Ground state of 5 logarithmic charges on the half-line x > −4 beside 2 fixed charges

5 classical unit charges move on the half-line x > −4, with the pair energy −ln|x − x′|. Each also has the energy U(x) = (1/2)x − (1/2) ln|x + 4| − 5 ln|x|, from a uniform field, a charge 1/2 fixed at −4 and a charge 5 fixed at 0. Find the lowest energy E₀, and how many charges lie on each side of 0.

Bounds, including the cost of any other n, are rounded outwards (lower ones down, upper ones up). Gaps come from the printed bounds.

With the order fixed, and the number n of charges left of 0, every term is convex, so the energy lies above its tangent plane and a stationary point is that sector's minimum. Following Stieltjes, let y = Π(x − x_i). The force on x_i from the other mobile charges is y″/(2y′), and must equal U′ = 1/2 − (1/2)/(x + 4) − 5/x. So (x² + 4x)y″ + (−x² + 7x + 40)y′ vanishes at all 5 zeros of y, and is a multiple of y. The leading power fixes the factor as −5x + λ, with λ still free.

Moving −5xy to the left leaves a tridiagonal eigenvalue problem for λ:
1 ↦ 5x
x ↦ 4x² + 7x + 40
x² ↦ 3x³ + 16x² + 88x
x³ ↦ 2x⁴ + 27x³ + 144x²
x⁴ ↦ x⁵ + 40x⁴ + 208x³
x⁵ ↦ 55x⁵ + 280x⁴
The leading minors of λ minus this matrix, by the three-term recursion, are
λ
λ² − 7λ − 200
λ³ − 23λ² − 440λ + 3200
λ⁴ − 50λ³ − 251λ² + 18104λ
λ⁵ − 90λ⁴ + 1333λ³ + 37712λ² − 541120λ − 1331200
λ⁶ − 145λ⁵ + 6003λ⁴ − 21603λ³ − 2545000λ² + 23361280λ + 73216000

The last has 6 real roots. Each gives a y with a different n, as isolating its zeros in interval arithmetic shows, so every sector is covered. Σx and E use the unrounded zeros.
λ | Σx | zeros | n | E, at least
−18.724 | 73.724 | 5.217, 8.883, 13.387, 19.143, 27.093 | 0 | −55.9472
−2.486 | 57.486 | −3.759, 6.904, 11.567, 17.392, 25.381 | 1 | −60.099407
14.121 | 40.879 | −3.859, −3.225, 9.241, 15.309, 23.412 | 2 | −59.6623
31.553 | 23.447 | −3.901, −3.476, −2.686, 12.53, 20.981 | 3 | −54.8866
50.199 | 4.801 | −3.925, −3.607, −3.039, −2.218, 17.591 | 4 | −45.7402
70.337 | −15.337 | −3.941, −3.689, −3.246, −2.625, −1.836 | 5 | −31.9795
Each sector attains its E, so −60.099407 ≤ E₀ ≤ −60.099406, with n = 1. Any other n costs at least 0.43 more. For n = 1, y ≈ x⁵ − 57.49x⁴ + 1081x³ − 6641x² − 8233x + 132500.

Cluster bounds, for comparison. Averaging over all subsets of m charges, E is 20/(m(m − 1)) times the mean energy of a subset in the weaker field tU, with t = (m − 1)/4. The same equation gives a subset's minimum. The last column is the gap per pair, relative to the unit coupling.
m | t | best positions | minimum | factor | lower bound | gap
2 | 1/4 | −3.753, 17.393 | −6.77782 | 10 | −67.779 | 77%
3 | 1/2 | −3.756, 10.141, 21.75 | −19.20924 | 10/3 | −64.031 | 39%
4 | 3/4 | −3.758, 7.959, 14.608, 23.978 | −37.01239 | 5/3 | −61.688 | 16%